Bazley's bounds for two anyons with statistics parameter 1/2 in a trap, with Rydberg-dressed repulsion

Two anyons in a plane gain the phase exp(iπα), α = 1/2, on exchange, and their wavefunction vanishes at contact. They have H = ½(p₁² + p₂² + r₁² + r₂²) + V in oscillator units, with V = 50/(1 + r⁶) at distance r. E is the lowest level with relative angular momentum −2 + α and an unexcited centre of mass.

Bounds are rounded outwards (lower ones down, upper ones up). Gaps come from the printed numbers.

Write the state as f(r) times the free r^(3/2) exp(−r²/4). On f, H = 7/2 + K + V, and means ⟨…⟩ have the weight r⁴ exp(−r²/2). Here Krᵏ = k rᵏ − k(k + 3) rᵏ⁻², so Kr² = −10 + 2r². ⟨Krᵏ⟩ = 0 gives ⟨r²⟩ = 5, ⟨r⁴⟩ = 35, ⟨r⁶⟩ = 315, ⟨r⁸⟩ = 3465 and ⟨r¹⁰⟩ = 45045.

K has eigenfunctions f₀ = 1 and f₁ = 1 − (1/5)r², at 0 and 2, and ⟨f₁²⟩ = ⟨1 − (2/5)r² + (1/25)r⁴⟩ = 1 − 2 + 7/5 = 2/5. If P projects on the first n, Schwarz's inequality gives Bazley's V ≥ P(PV⁻¹P)⁻¹P. K plus this smaller operator is an n × n matrix with all other levels untouched, so its levels are lower bounds. V⁻¹ = (1 + r⁶)/50 needs
⟨f₀|1 + r⁶|f₀⟩ = ⟨1 + r⁶⟩ = 1 + 315 = 316
⟨f₀|1 + r⁶|f₁⟩ = ⟨1 − (1/5)r² + r⁶ − (1/5)r⁸⟩ = 1 − 1 + 315 − 693 = −378
⟨f₁|1 + r⁶|f₁⟩ = ⟨1 − (2/5)r² + (1/25)r⁴ + r⁶ − (2/5)r⁸ + (1/25)r¹⁰⟩ = 3656/5.
Normalized, V⁻¹ ≈ [[6.320, −11.95], [−11.95, 36.56]], which is inverted before rounding.
n = 1 gives the level 50/316 ≈ 0.158 < 2, so E − 7/2 ≥ 0.158.
For n = 2, inverting and adding K gives [[0.415, 0.136], [0.136, 2.072]], with lowest eigenvalue 1.2435 − √(0.8285² + 0.136²) ≈ 0.404 < 4, so E − 7/2 ≥ 0.403.

Rayleigh–Ritz in the same functions gives upper bounds. Here are the bounds on E − 7/2, with gaps relative to V's shift of this level, about 0.878.
n | lower | upper | gap
1 | 0.158 | 3.518 | 383%
2 | 0.403 | 0.931 | 60%
4 | 0.771 | 0.886 | 13%
8 | 0.868 | 0.882 | 1.6%
16 | 0.8733 | 0.8777 | 0.50%
32 | 0.87737 | 0.87755 | 0.021%
Inner projections and Rayleigh–Ritz on 24 powers of r, odd ones included (0.28 s), give 0.8775294 ≤ E − 7/2 ≤ 0.8775359. Altogether 4.3775294 ≤ E ≤ 4.3775359.